Entropy of a four-state model with exclusions up to second neighbours on the square lattice

Each site of the infinite square lattice is in one of the states a, b, c, d. Nearest neighbours may not form the pairs bd, cc or cd, and diagonal neighbours may not form the pairs aa or cd, in either order. All allowed configurations have weight 1. Bound κ = lim Z^(1/N), where Z sums these weights on a rectangle of N sites with free boundaries. The entropy per site is ln κ.

Bounds are rounded outwards (lower ones down, upper ones up), and the gaps between them come from the printed numbers.

Let λₙ and μₙ be the growth factors of Z per row on an open strip and on a cylinder, with rows of n sites. Building Z column by column instead uses a matrix S that is symmetric, because the weights are mirror symmetric. Rayleigh's principle for S, with half of a strip as trial vector, gives κ^(n−m) ≥ λₙ/λₘ for odd m < n, and tr Sⁿ gives κⁿ ≤ μₙ for even n (Calkin–Wilf).

Each growth factor is the top eigenvalue of a transfer matrix T. Rows equivalent under spatial symmetry form one class, as do those joined by a slash, which continue alike. Entry (i, j) sums the weights of all rows of class j that can follow one of class i. Rows that are forbidden, or that nothing can follow, are left out.

Strip of 1, on a, b, c, d: T = [1 1 1 1; 1 1 1 0; 1 1 0 0; 1 0 0 1] has the characteristic factor x⁴ − 3x³ − x² + 3x + 1, so λ₁ ≈ 2.9563.
Strip of 2, on aa, ab, ac, ad, bb, bc, dd: T = [0 0 0 0 1 2 1; 0 1 1 0 1 2 0; 0 1 0 0 1 1 0; 0 0 0 1 0 0 1; 1 2 2 0 1 2 0; 1 2 1 0 1 1 0; 1 0 0 2 0 0 1] has the characteristic factor x⁴ − 8x³ + 14x² + 2x − 5, so λ₂ ≈ 5.3419. Closing it changes nothing, so μ₂ = λ₂.
Cylinder of 3, on aaa, aab, aac, aad, abb, abc, add, bbb, bbc, ddd: T = [0 0 0 0 0 0 0 1 3 1; 0 0 0 0 0 0 0 1 3 0; 0 0 0 0 0 0 0 1 2 0; 0 0 0 0 0 0 0 0 0 1; 0 0 0 0 1 2 0 1 3 0; 0 0 0 0 1 1 0 1 2 0; 0 0 0 0 0 0 1 0 0 1; 1 3 3 0 3 6 0 1 3 0; 1 3 2 0 3 4 0 1 2 0; 1 0 0 3 0 0 3 0 0 1], so μ₃ ≈ 9.4099.
Cylinder of 4, on aaaa, aaab/aabb, aaac/aabc, aaad/aadd, abab/abbb, abac/abbc, abad, abcb, acac/acbc, acad, adad/addd, bbbb, bbbc, bcbc, dddd: T = [0 0 0 0 0 0 0 0 0 0 0 1 4 2 1; 0 0 0 0 0 0 0 0 0 0 0 1 4 2 0; 0 0 0 0 0 0 0 0 0 0 0 1 3 1 0; 0 0 0 0 0 0 0 0 0 0 0 0 0 0 1; 0 0 0 0 3 6 0 2 3 0 0 1 4 2 0; 0 0 0 0 3 3 0 2 0 0 0 1 3 1 0; 0 0 0 0 0 0 1 0 0 1 0 0 0 0 0; 0 0 0 0 3 6 0 1 3 0 0 1 3 1 0; 0 0 0 0 3 0 0 2 0 0 0 1 2 1 0; 0 0 0 0 0 0 1 0 0 0 0 0 0 0 0; 0 0 0 0 0 0 0 0 0 0 3 0 0 0 1; 1 8 12 0 6 12 0 4 6 0 0 1 4 2 0; 1 8 9 0 6 9 0 3 3 0 0 1 3 1 0; 1 8 6 0 6 6 0 2 3 0 0 1 2 1 0; 1 0 0 8 0 0 0 0 0 0 6 0 0 0 1], so μ₄ ≈ 20.923.

Each eigenvalue lies between a Rayleigh quotient and the largest ratio (Tv)ᵢ/vᵢ of a positive vector (Collatz–Wielandt), and what follows uses those enclosures unrounded, or the exact values. The table takes the best m, and gives the least gap so far in ln κ over the entropy, Δ ≈ 0.753 per site. The time at n = 5 includes finding μ₅.
n | m | κ ≥ | κ ≤ | gap/Δ | time
2 | 1 | 1.8069 | 2.3113 | 33% | <0.01 s
3 | 1 | 2.0000 | – | 19% | <0.01 s
4 | 3 | 2.0766 | 2.1388 | 3.9% | <0.01 s
5 | 3 | 2.1119 | – | 1.7% | 0.01 s
6 | 3 | 2.1113 | 2.1251 | 0.83% | 0.04 s
7 | 5 | 2.1198 | – | 0.33% | 0.07 s
8 | 5 | 2.11967 | 2.12322 | 0.21% | 2 s
9 | 7 | 2.1220 | – | 0.076% | 2 s

Parity matters here: λ₃/λ₂ = 2.214 exceeds κ and μ₃^(1/3) = 2.111 is below κ. The trial vector may also weight the states a, b, c, d along each side of the strip: (2, 4, 3, 0) lifts √(λ₃/λ₁) from 2.0000 to 2.1166, and (1, 2, 1, 0) lifts √(λ₅/λ₃) from 2.11195 to 2.12248.

Altogether 2.12248 ≤ κ ≤ 2.12322, so 0.75258 ≤ ln κ ≤ 0.75294. With activities exp(∓0.1) for state a, μ₈ gives κ ≤ 2.08170 and κ ≤ 2.16730. By convexity, with κ ≥ 2.12248, its share ρ of the sites obeys 0.194 ≤ ρ ≤ 0.209.